Which excitation classes a density-matrix bound needs: the nitromethyl anion (CH₂NO₂⁻) with N–O at 2.5 Å, (8e, 8o)

The model geometry is planar C2v, with these bond lengths in Å: C–N 1.35; each N–O 1.26; each C–H 1.08. Angles: O1–N–C 120°, H1–C–N 118°. From there N–O1 and N–O2 are set to 2.5 Å, the pieces moving rigidly. H is the Coulomb Hamiltonian of 8 electrons in the 8 natural orbitals of a ¹A₁ CASSCF/def2-SVP solution, with 12 inner orbitals (6 a₁, 1 a₂, 1 b₁, 4 b₂) kept full. This finite model is defined by its integrals in double precision, and its lower bounds say nothing about the continuum.

Orbitals (C2v labels; main atomic weights):
1 (a₁): σ(C–N); N 2s 46%, C 2p 33%
2 (a₁): on N; N 2p 52%, N 2s 33%
3 (b₁): π(C–N); C 2p 50%, N 2p 50%
4 (b₂): σ(N–O); N 2p 66%, O 2p 30%
5 (b₂): σ*(N–O); O 2p 61%, N 2p 31%
6 (b₁): π*(C–N); N 2p 50%, C 2p 48%
7 (a₁): σ*(N–O); O 2p 64%, non-valence 28%
8 (a₁): σ*(C–N); C 2p 33%, N 2p 27%, C 2s 21%

The determinant Φ with occupations |22220000⟩ lies at −242.5219 hartree. E is H's lowest singlet eigenvalue, in millihartree (mEh) from there, and −E will be called the correlation energy. If operators are sorted by whether each index is filled or empty in Φ, which classes tighten the lower bound?

Energy bounds are rounded outwards (lower ones down, upper ones up). The gaps and percentages that follow come from the printed numbers.

⟨H⟩ is linear in the one- and two-electron density matrices (the moments), so its minimum under conditions that every state obeys is a lower bound, here certified in interval arithmetic. The minimizing moments are called the optimum. With annihilators a, occupations n = a†a and their total N, ⟨B†B⟩ ≥ 0 for any linear combination B of monomials aa (D), a†a† (Q) or a†a (G). For aaa (T1) or a†aa (T2), the three-electron terms cancel in ⟨B†B + BB†⟩ ≥ 0. The moments are spin-invariant, and obey the sum rules ⟨X(N − 8)⟩ = ⟨XS_z⟩ = 0 for X = 1 or a†a.

Full CI (492 ¹A₁ functions) gives a state Ψ with the leading weights |22220000⟩ 0.849, |22202000⟩ 0.047, |22020200⟩ 0.031, |21211010⟩ 0.019, |22111100⟩ 0.0095, |12120101⟩ 0.0070 and occupations 1.978, 1.949, 1.900, 1.852, 0.141, 0.104, 0.050, 0.027. Ψ proves E ≤ −182.134 and is numerically exact, so a lower bound's gap to that is its own slack. DQG gives E ≥ −208.2 in 0.1 s, a gap of 26.066 mEh, or 14% of the correlation energy.

Write o for an annihilator on the filled orbitals 1, 2, 3 and 4, and v for one on the empty 5, 6, 7 and 8. The column Φ has ⟨B†B⟩, or ⟨B†B + BB†⟩, in Φ for a monomial B on distinct spin orbitals. Moments are uncertified. Barring one class of monomials from the B of DQG gives:
class | monomials | Φ | E ≥ without it | factor on the gap
oo (D) | C(8,2) = 28 | 1 | −216.1 | ×1.30
ov (D) | 8×8 = 64 | 0 | −211.4 | ×1.12
vv (D) | C(8,2) = 28 | 0 | −216.4 | ×1.31
o†o† (Q) | C(8,2) = 28 | 0 | −218.8 | ×1.41
o†v† (Q) | 8×8 = 64 | 0 | −212.4 | ×1.16
v†v† (Q) | C(8,2) = 28 | 1 | −217.9 | ×1.37
o†o (G) | 8×8 = 64 | 0 | −269.4 | ×3.35
o†v (G) | 8×8 = 64 | 0 | −1127 | ×36.2
v†o (G) | 8×8 = 64 | 1 | −1095 | ×35.0
v†v (G) | 8×8 = 64 | 0 | −268.0 | ×3.29

Without vv, the optimum violates D, for example on orbitals 4 [σ(N–O)] and 5 [σ*(N–O)]. Take B₁ = a₄↓a₄↑ and B₂ = a₅↓a₅↑.
rounded mean of | Ψ | optimum
B₁†B₁ = n₄↑n₄↓ | 0.909 | 0.892
B₂†B₂ = n₅↑n₅↓ | 0.053 | 0.055
B₁†B₂ = a†₄↑a†₄↓a₅↓a₅↑ | −0.216 | −0.251
In the last column the cross term's size exceeds the Cauchy–Schwarz limit √(0.892×0.055) = 0.221. For B = B₁ + 3B₂, ⟨B†B⟩ = 0.892 + 9×0.055 − 6×0.251 = −0.119, against 0.090 in Ψ.

Without o†o†, the optimum violates Q, for example on orbitals 2 [on N], 3 [π(C–N)] and 6 [π*(C–N)]. Take B₁ = a†₆↑a†₆↓, B₂ = a†₃↑a†₃↓ and B₃ = a†₂↑a†₂↓.
rounded mean of | Ψ | optimum
B₁†B₁ = (1−n₆↑)(1−n₆↓) = 1 − n₆↑ − n₆↓ + n₆↑n₆↓ | 0.934 | 0.928
B₂†B₂ = (1−n₃↑)(1−n₃↓) = 1 − n₃↑ − n₃↓ + n₃↑n₃↓ | 0.036 | 0.050
B₃†B₃ = (1−n₂↑)(1−n₂↓) = 1 − n₂↑ − n₂↓ + n₂↑n₂↓ | 0.009 | 0.011
B₁†B₂ = a₆↓a₆↑a†₃↑a†₃↓ = a†₃↑a†₃↓a₆↓a₆↑ | −0.182 | −0.207
B₁†B₃ = a₆↓a₆↑a†₂↑a†₂↓ = a†₂↑a†₂↓a₆↓a₆↑ | −0.032 | −0.100
B₂†B₃ = a₃↓a₃↑a†₂↑a†₂↓ = a†₂↑a†₂↓a₃↓a₃↑ | 0.007 | −0.004
For B = B₁ + 3B₂ + 3B₃, the last column gives ⟨B†B⟩ = 0.928 + 9×0.050 + 9×0.011 − 6×0.207 − 6×0.100 − 18×0.004 = −0.437, against 0.181 in Ψ.

Without o†v, the optimum violates G, for example on orbitals 3 [π(C–N)], 4 [σ(N–O)], 5 [σ*(N–O)] and 6 [π*(C–N)]. Take B₁ = a†₅↑a₄↑, B₂ = a†₃↑a₆↑ and B₃ = a†₄↓a₅↓.
rounded mean of | Ψ | optimum
B₁†B₁ = n₄↑(1−n₅↑) = n₄↑ − n₄↑n₅↑ | 0.919 | 0.807
B₂†B₂ = (1−n₃↑)n₆↑ = n₆↑ − n₃↑n₆↑ | 0.046 | 0.192
B₃†B₃ = (1−n₄↓)n₅↓ = n₅↓ − n₄↓n₅↓ | 0.064 | 0.191
B₁†B₂ = a†₄↑a₅↑a†₃↑a₆↑ = −a†₃↑a†₄↑a₆↑a₅↑ | −0.011 | −0.389
B₁†B₃ = a†₄↑a₅↑a†₄↓a₅↓ = a†₄↑a†₄↓a₅↓a₅↑ | −0.216 | −0.388
B₂†B₃ = a†₆↑a₃↑a†₄↓a₅↓ = −a†₄↓a†₆↑a₅↓a₃↑ | 0.007 | −0.004
For B = B₁ + B₂ + B₃, the last column gives ⟨B†B⟩ = 0.807 + 0.192 + 0.191 − 2×0.389 − 2×0.388 − 2×0.004 = −0.372, against 0.589 in Ψ.

Now add one three-index class to DQG. An eigenvalue is the least value of a condition's mean square over B with coefficients of norm 1, here at the DQG optimum (– if above −10⁻⁵).
class | monomials | Φ | eigenvalue | E ≥ | gap closed
ooo (T1) | C(8,3) = 56 | 1 | – | −208.2 | 0%
oov (T1) | C(8,2)×8 = 224 | 0 | −0.0077 | −202.6 | 21%
ovv (T1) | 8×C(8,2) = 224 | 0 | −0.0087 | −203.2 | 19%
vvv (T1) | C(8,3) = 56 | 1 | – | −208.2 | 0%
o†oo (T2) | 8×C(8,2) = 224 | 0 | −0.0018 | −208.0 | 0.8%
o†ov (T2) | 8×8×8 = 512 | 0 | −0.0097 | −202.5 | 22%
o†vv (T2) | 8×C(8,2) = 224 | 1 | – | −208.2 | 0%
v†oo (T2) | 8×C(8,2) = 224 | 1 | – | −208.2 | 0%
v†ov (T2) | 8×8×8 = 512 | 0 | −0.010 | −201.82 | 24%
v†vv (T2) | 8×C(8,2) = 224 | 0 | −0.0021 | −208.1 | 0.4%

Within v†ov, the DQG optimum violates T2, for example on orbitals 2 [on N] and 5, 7 [σ*(N–O)]. Take B₁ = a†₇↓a₅↑a₂↓, B₂ = a†₅↑a₇↑a₂↑ and B₃ = a†₅↓a₇↑a₂↓, with {B₁†, B₂} = 0 (braces are anticommutators).
rounded mean of | Ψ | DQG
{B₁†, B₁} = n₂↓n₅↑(1−n₇↓) + (1−n₂↓)(1−n₅↑)n₇↓ = n₇↓ + n₂↓n₅↑ − n₂↓n₇↓ − n₅↑n₇↓ | 0.0661 | 0.0719
{B₂†, B₂} = n₂↑(1−n₅↑)n₇↑ + (1−n₂↑)n₅↑(1−n₇↑) | 0.0126 | 0.0061
{B₃†, B₃} = n₂↓(1−n₅↓)n₇↑ + (1−n₂↓)n₅↓(1−n₇↑) | 0.0097 | 0.0042
{B₁†, B₃} = −[n₂↓ + (1−n₂↓)]a†₅↑a†₅↓a₇↓a₇↑ = −a†₅↑a†₅↓a₇↓a₇↑ | −0.0156 | −0.0183
{B₂†, B₃} = −[n₇↑ + (1−n₇↑)]a†₂↑a†₅↓a₅↑a₂↓ = −a†₂↑a†₅↓a₅↑a₂↓ | −0.0028 | −0.0062
For B = B₁ + 2B₂ + 3B₃, the last column gives ⟨B†B + BB†⟩ = 0.0719 + 4×0.0061 + 9×0.0042 − 6×0.0183 − 12×0.0062 = −0.0501, against 0.0766 in Ψ. Alone, this 3×3 block gives E ≥ −208.0, closing 0.8% of the gap.

Two classes in the same B also bring their cross terms. The best six of the 21 pairs within T1 or T2:
pair | their separate shares | E ≥ | gap closed
o†ov with v†ov | 22% and 24% | −197.59 | 41%
o†ov with v†vv | 22% and 0.4% | −197.60 | 41%
o†oo with v†ov | 0.8% and 24% | −197.60 | 41%
oov with ovv | 21% and 19% | −197.72 | 40%
oov with vvv | 21% and 0% | −198.79 | 36%
o†ov with v†oo | 22% and 0% | −198.89 | 36%

Across o†ov and v†ov, the DQG optimum violates T2, for example on orbitals 1 [σ(C–N)], 2 [on N], 7 [σ*(N–O)] and 8 [σ*(C–N)]. Take B₁ = a†₇↓a₈↑a₁↑, B₂ = a†₁↓a₈↑a₁↑ and B₃ = a†₂↓a₈↑a₁↑.
rounded mean of | Ψ | DQG
{B₁†, B₁} = n₁↑(1−n₇↓)n₈↑ + (1−n₁↑)n₇↓(1−n₈↑) = n₇↓ − n₁↑n₇↓ + n₁↑n₈↑ − n₇↓n₈↑ | 0.0048 | 0.0021
{B₂†, B₂} = n₁↑(1−n₁↓)n₈↑ + (1−n₁↑)n₁↓(1−n₈↑) | 0.0039 | 0.0019
{B₃†, B₃} = n₁↑(1−n₂↓)n₈↑ + (1−n₁↑)n₂↓(1−n₈↑) | 0.0031 | 0.0012
{B₁†, B₂} = −[n₁↑n₈↑ − (1−n₁↑)(1−n₈↑)]a†₁↓a₇↓ = (1 − n₁↑ − n₈↑)a†₁↓a₇↓ | −0.0001 | −0.0014
{B₁†, B₃} = −[n₁↑n₈↑ − (1−n₁↑)(1−n₈↑)]a†₂↓a₇↓ = (1 − n₁↑ − n₈↑)a†₂↓a₇↓ | −0.0002 | 0.0010
{B₂†, B₃} = −[n₁↑n₈↑ − (1−n₁↑)(1−n₈↑)]a†₂↓a₁↓ = (1 − n₁↑ − n₈↑)a†₂↓a₁↓ | 0.0008 | 0.0015
For B = B₁ + B₂ − B₃, the last column gives ⟨B†B + BB†⟩ = 0.0021 + 0.0019 + 0.0012 − 2×0.0014 − 2×0.0010 − 2×0.0015 = −0.0026, against 0.0104 in Ψ. Alone, this 3×3 block gains next to nothing.

Across o†ov and v†vv, the DQG optimum violates T2, for example on orbitals 3 [π(C–N)], 4 [σ(N–O)], 5 [σ*(N–O)] and 6 [π*(C–N)]. Take B₁ = a†₅↓a₆↓a₆↑ and B₂ = a†₄↑a₆↑a₃↑.
rounded mean of | Ψ | DQG
{B₁†, B₁} = (1−n₅↓)n₆↑n₆↓ + n₅↓(1−n₆↑)(1−n₆↓) = n₅↓ − n₅↓n₆↑ − n₅↓n₆↓ + n₆↑n₆↓ | 0.0947 | 0.1030
{B₂†, B₂} = n₃↑(1−n₄↑)n₆↑ + (1−n₃↑)n₄↑(1−n₆↑) | 0.0061 | 0.0041
{B₁†, B₂} = −[n₆↑ + (1−n₆↑)]a†₄↑a†₆↓a₅↓a₃↑ = −a†₄↑a†₆↓a₅↓a₃↑ | 0.0198 | 0.0276
In the last column the cross term's size exceeds the Cauchy–Schwarz limit √(0.1030×0.0041) = 0.0205. For B = B₁ − 3B₂, ⟨B†B + BB†⟩ = 0.1030 + 9×0.0041 − 6×0.0276 = −0.0257, against 0.0308 in Ψ. Alone, this 2×2 block gains next to nothing.

From the best pair, classes are added according to the eigenvalue that they expose at the last optimum.
added | eigenvalue | spin-adapted operators | E ≥ | gap over −E | DQG gap closed | seconds
o†ov, v†ov | −0.011 | 384 | −197.59 | 8.5% | 41% | 0.7
o†vv | −0.0062 | 472 | −194.53 | 6.8% | 52% | 0.8
o†oo | −0.0054 | 560 | −187.71 | 3.1% | 79% | 1.0
v†oo | −0.0013 | 648 | −186.70 | 2.5% | 82% | 1.4
v†vv | −0.0012 | 736 | −183.867 | 0.95% | 93% | 2.0
ooo, oov, ovv, vvv | not calculated | 960 | −183.867 | 0.95% | 93% | 2.4

With 40% of the operators, o†ov and v†ov bring 44% of what all of T1 and T2 bring.